The number of promoted electrons in oxamide from density matrices under an energy cap

Oxamide, C₂H₄N₂O₂, is the planar all-trans zigzag NH₂–C(O)–C(O)–NH₂, numbered 1 to 4 in that order, with O5 on C2 and O6 on C3. Its chain bonds lie in the yz plane at ±30° to +y, with the even atoms towards +z, and all its angles are 120°. Its bonds, and their symmetric copies, are N1–C2 = 1.35, C2–C3 = 1.52, C2–O5 = 1.23 and N–H = 1.01 Å. Ĥ is the Coulomb Hamiltonian of 8 π electrons (38 more are frozen) in 6 orbitals: π₁² π₂² π₃² π₄² of Hartree–Fock (RHF) in cc-pVDZ, and the 2 virtual π combinations closest to the STO-3G space. Its rounded integrals define a finite-basis problem, not the continuum one. Energies are in mEh, with totals counted from E(RHF) = −336.749 Eh. The Fock levels are π₁ −614 (23% each on C2 and C3), π₂ −546 (18% each on O5 and O6), π₃ −424 (28% each on N1 and N4), π₄ −412 (31% each on N1 and N4), π₅ 181 (27% each on C2 and C3) and π₆ 363 (35% each on C2 and C3). Percentages are uncertified weights of orbitals on atoms and, below, of vectors in excitations i → a of the RHF determinant (only the largest are listed).

ψ is the lowest of 57 ¹Ag states (in C₂h), and A is the number of promoted electrons, the total occupation of the orbitals that RHF leaves empty. Operators are projected on these states. Enclose ⟨A⟩ in ψ by semidefinite programs over the 201 elements of the one- and two-electron density matrices, given the electron number N, the spin S and an upper bound U on the energy. Bounds are rounded outwards. Widths are taken from the printed bounds; other table entries, intermediate steps and diagnostics use unrounded values.

The one-electron matrix of A has the rounded eigenvalues 0 (×4), 1 (×2). Filling the unrounded ones from either end with 4 pairs gives A₋ = 0 ≤ A ≤ A₊ = 4. Every state has ⟨O†O⟩ ≥ 0 for O ~ aa (D), a†a† (Q) and a†a (G), and ⟨O†O + OO†⟩ ≥ 0 for aaa (T1) and a†aa (T2). For O ~ a†a that keep its spin and spatial symmetry, the eigenstate ψ also obeys 6 Brillouin equations ⟨[Ĥ, O]⟩ = 0 (B) and, being the lowest, stability, ⟨[O†, [Ĥ, O]]⟩ ≥ 0 (St). So ⟨A⟩ lies between the extremes of A over all density matrices that pass these tests and have ⟨Ĥ⟩ ≤ U; no gap is needed. With U = −44.98, from full CI, verified dual solutions give these intervals, whose widths are in units of 0.0940, the distance from RHF's 0 to the uncertified true 0.0940:
conditions | largest block | seconds | energy ≥ | ⟨A⟩ | width
D and occupations ≤ 2 | 12 | 0.069 | −2912 | [A₋, A₊] | 43
DQ | 12 | 0.10 | −59 | [0.02, 0.25] | 2.4
DQG | 18 | 0.21 | −45.55 | [0.075, 0.121] | 0.49
DQG + B | 18 | 0.21 | −45.55 | [0.076, 0.120] | 0.47
DQG + T1 + T2 | 108 | 2.3 | −44.993 | [0.0909, 0.0973] | 0.068
DQG + T1 + T2 + B | 108 | 2.2 | −44.993 | [0.0910, 0.0973] | 0.067

B removes 4.3% of the DQG width. It cannot raise the energy bound, since the relaxed set is closed under orbital rotations. T1 and T2 take the distance from that bound to U from 0.57 to 0.013, for which a square-root law predicts a width of 0.046×√(0.013/0.57) ≈ 0.0069; it is 0.0064. Keeping occupations between 0 and 2, DQG + B gives [0.071, 0.131] without D, [0.03, 0.41] without Q and [0.02, 0.25] without G.

On states of this N and S, with the squares O†O sorted by O's spin, the DQG certificates read, with rounded multipliers, A − 0.075 ⪰ 0.0173(U − Ĥ) + squares, whose mean in ψ includes 43% from singlet G, 18% from triplet G and 16% from singlet Q; and 0.121 − A ⪰ 0.0219(U − Ĥ) + squares, whose mean in ψ includes 45% from singlet G, 18% from singlet Q and 17% from triplet G. DQG's extreme one-electron density matrices (uncertified) differ most in:
element | of A | at the minimum | in ψ | at the maximum
π₅ | 1 | 0.047 | 0.060 | 0.077
π₄–π₅ | 0 | 0.028 | 0.035 | 0.046
π₁–π₅ | 0 | 0.041 | 0.045 | 0.059
π₆ | 1 | 0.029 | 0.034 | 0.043
The minimum has |⟨[Ĥ, O]⟩| = 4.8 for the rotation of π₁ into π₅, and a violated doublet T2 condition, led by a†(π₂) a(π₁) a(π₅). The maximum has |⟨[Ĥ, O]⟩| = 5.4 for the rotation of π₁ into π₅, and a violated doublet T2 condition, led by a†(π₂) a(π₁) a(π₅).

Looser caps give these intervals, beside the extremes over genuine states under the same cap:
cap U | all ¹Ag states (uncertified) | DQG | DQG + B | DQG + B + St
none | – | [A₋, A₊] | [A₋, A₊] | [A₋, 2.90]
0 (RHF) | [0.00, 0.39] | [A₋, 0.41] | [A₋, 0.40] | [A₋, 0.40]
−44.0 (CISD) | [0.068, 0.125] | [0.063, 0.137] | [0.063, 0.137] | [0.063, 0.137]
−44.98 (full CI) | [0.0922, 0.0958] | [0.075, 0.121] | [0.076, 0.120] | [0.076, 0.120]

With no cap, B and St leave 72% of DQG's interval, and B alone 100%. Every other configuration has A ≥ 1, so the RHF determinant has a weight of at least 0.9027 in ψ.